A sum of squares for a multi-spin Ising model in a transverse field on an infinite decorated chain of three sites per cell

Each site has a spin ½ with Pauli matrices X, Y, Z, and a string is a product of these. H is the sum of h over all shifts of the site numbers by multiples of 3. Enclose the ground-state energy per cell, e₀, for
  (a) h = Z₁Z₃Z₄ + 3Z₁Z₄Z₅ + 3Z₃Z₄Z₆ − 2X₁ − X₂ − 2X₃
  (b) h = −Z₁Z₃Z₄ − 4Z₁Z₄Z₅ − Z₃Z₄Z₆ − 2X₁ − 4X₂ − 2X₃

Bounds are rounded outwards (lower ones down, upper ones up). Unless stated otherwise, percentages come from the rounded numbers as printed.

(a) Giving each term its own lowest eigenvalue, e₀ ≥ −12. The aim is to write the energy as a constant plus squares A†A, whose means cannot be negative. H is unchanged by shifts. Average the ground state over them, and write ≃ between operators that then have equal means. In A†A, two strings with real coefficients leave a cross term only if they commute, and a relative factor i reverses that. Take
  A₁ = 6X₄ − 2X₅ − 2iZ₃Y₄Z₆ − 4iY₄Z₆Z₇ − 3Z₁Z₃Z₅Z₆
    A₁†A₁ = 69 − 24X₄X₅ + 24Z₃Z₄Z₆ + 48Z₄Z₆Z₇ − 36Z₁Z₃X₄Z₅Z₆ + 16Z₃Z₇ ≃ 69 − 24X₁X₂ + 24Z₃Z₄Z₆ + 48Z₁Z₃Z₄ − 36Z₁Z₃X₄Z₅Z₆ + 16Z₃Z₇
  A₂ = 8 + 6Z₃Z₄Z₆ − 3X₃ − 3X₆ − Z₃Z₇
    A₂² = 119 + 96Z₃Z₄Z₆ − 48X₃ − 48X₆ − 16Z₃Z₇ − 12Z₄Z₆Z₇ + 18X₃X₆ + 6Z₃X₆Z₇ ≃ 119 + 96Z₃Z₄Z₆ − 96X₃ − 16Z₃Z₇ − 12Z₁Z₃Z₄ + 18X₃X₆ + 6Z₃X₆Z₇
  A₃ = 4 + 3Z₁Z₄Z₅ − 2X₄ − X₅ + iZ₃Y₄Z₆
    A₃†A₃ = 31 + 24Z₁Z₄Z₅ − 16X₄ − 8X₅ + 6Z₁Z₃X₄Z₅Z₆ + 4X₄X₅ + 4Z₃Z₄Z₆ ≃ 31 + 24Z₁Z₄Z₅ − 16X₁ − 8X₂ + 6Z₁Z₃X₄Z₅Z₆ + 4X₁X₂ + 4Z₃Z₄Z₆
  A₄ = 3X₃ − 3X₆ + 2iZ₄Y₆Z₇ + Z₃Z₇
    A₄†A₄ = 23 − 18X₃X₆ + 12Z₄Z₆Z₇ − 6Z₃X₆Z₇ ≃ 23 − 18X₃X₆ + 12Z₁Z₃Z₄ − 6Z₃X₆Z₇
Let W = A₁†A₁ + A₂² + 6A₃†A₃ + A₄†A₄, and compare it with the energy term by term:
operator | coefficient in W | in 48h
Z₁Z₃Z₄ | 48 − 12 + 12 = 48 | 48
Z₁Z₄Z₅ | 6·24 = 144 | 144
Z₃Z₄Z₆ | 24 + 96 + 6·4 = 144 | 144
X₁ | 6·(−16) = −96 | −96
X₂ | 6·(−8) = −48 | −48
X₃ | −96 | −96
X₁X₂ | −24 + 6·4 = 0 | 0
Z₁Z₃X₄Z₅Z₆ | −36 + 6·6 = 0 | 0
Z₃Z₇ | 16 − 16 = 0 | 0
X₃X₆ | 18 − 18 = 0 | 0
Z₃X₆Z₇ | 6 − 6 = 0 | 0
1 | 69 + 119 + 6·31 + 23 = 397 | 0
So 48h ≃ W − 397. As ⟨W⟩ ≥ 0, e₀ ≥ −397/48 ≥ −8.2709.

For an upper bound, take these blocks side by side (unnormalized, with Z = 1 on ↑), repeated every three sites:
  |↑⟩ + 6|↓⟩ on site 2, with ⟨X₂⟩ = 12/37, ⟨Z₂⟩ = −35/37
  |↑↓⟩ + |↓↑⟩ + 7|↓↓⟩ on sites 3 and 4, with ⟨X₃⟩ = ⟨X₄⟩ = 14/51, ⟨Z₃⟩ = ⟨Z₄⟩ = −49/51, ⟨Z₃Z₄⟩ = 47/51
A term's mean is the product of its parts' means in the blocks. This gives ⟨h⟩ = (−49/51)·(47/51) + 3·(−49/51)·(−49/51)·(−35/37) + 3·(47/51)·(−49/51) − 2·(14/51) − 12/37 − 2·(14/51) ≤ −7.5837.

Hence −8.2709 ≤ e₀ ≤ −7.5837, a gap of 9.1% of the trial energy's depth below the spectrum's mean (at 0). A ring of 12 sites gives −7.657 (uncertified). Of the unrounded lower bound's slack in that ring, in shares rounded to add up, the squares in turn hold 37%, 14%, 21%, 28%.

(b) Term by term, e₀ ≥ −14. Average as before. Take
  A₁ = 6 − 5Z₃Z₄Z₆ − 3X₆ + 3iY₃Z₄Z₆
    A₁†A₁ = 79 − 60Z₃Z₄Z₆ − 36X₆ − 30X₃ − 18Y₃Z₄Y₆ ≃ 79 − 60Z₃Z₄Z₆ − 66X₃ − 18Y₃Z₄Y₆
  A₂ = 4X₁ − 3X₂ + iY₁Z₃Z₄ + 2iY₁Z₄Z₅
    A₂†A₂ = 30 − 24X₁X₂ − 8Z₁Z₃Z₄ − 16Z₁Z₄Z₅ + 4Z₃Z₅
  A₃ = 10 − 5Z₁Z₄Z₅ − 3X₄ − 6X₅
    A₃² = 170 − 100Z₁Z₄Z₅ − 60X₄ − 120X₅ + 36X₄X₅ ≃ 170 − 100Z₁Z₄Z₅ − 60X₁ − 120X₂ + 36X₁X₂
  A₄ = 9 − 6Z₁Z₃Z₄ − 9X₃ − 3iZ₃Z₄Y₆ − 2Z₃Z₅
    A₄†A₄ = 211 − 108Z₁Z₃Z₄ − 162X₃ − 36Z₃Z₅ + 24Z₁Z₄Z₅ + 54Y₃Z₄Y₆
Let W = 3A₁†A₁ + 9A₂†A₂ + 6A₃² + A₄†A₄:
operator | in W | in 180h
Z₁Z₃Z₄ | 9·(−8) − 108 = −180 | −180
Z₁Z₄Z₅ | 9·(−16) + 6·(−100) + 24 = −720 | −720
Z₃Z₄Z₆ | 3·(−60) = −180 | −180
X₁ | 6·(−60) = −360 | −360
X₂ | 6·(−120) = −720 | −720
X₃ | 3·(−66) − 162 = −360 | −360
Y₃Z₄Y₆ | 3·(−18) + 54 = 0 | 0
X₁X₂ | 9·(−24) + 6·36 = 0 | 0
Z₃Z₅ | 9·4 − 36 = 0 | 0
1 | 3·79 + 9·30 + 6·170 + 211 = 1738 | 0
So 180h ≃ W − 1738. Thus e₀ ≥ −869/90 ≥ −9.6556.

For an upper bound, start from the state with X₁ = X₂ = X₃ = 1, repeated every three sites. With c = cos θ and s = sin θ, U = exp(iθG/2) has U†PU = cP + i·sPG if P anticommutes with G. Apply U, with all its repeats, in turn for
  G = Z₁Z₄Y₅, c₁ = 15/17, s₁ = 8/17
  G = Z₁Y₃Z₄, c₂ = 40/41, s₂ = 9/41
Only products of the fixed strings have nonzero means in the starting state, so ⟨Z₁Z₃Z₄⟩ = s₂ = 9/41, ⟨Z₁Z₄Z₅⟩ = s₁ = 8/17, ⟨Z₃Z₄Z₆⟩ = 0, ⟨X₁⟩ = c₁²c₂² = 360000/485809, ⟨X₂⟩ = c₁ = 15/17, ⟨X₃⟩ = c₂ = 40/41. This gives ⟨h⟩ = −9/41 − 4·(8/17) − 2·(360000/485809) − 4·(15/17) − 2·(40/41) ≤ −9.0645.

Hence −9.6556 ≤ e₀ ≤ −9.0645, a gap of 6.5% of the trial energy's depth below the spectrum's mean (at 0). A ring of 12 sites gives −9.186. The squares hold 29%, 15%, 18%, 38%.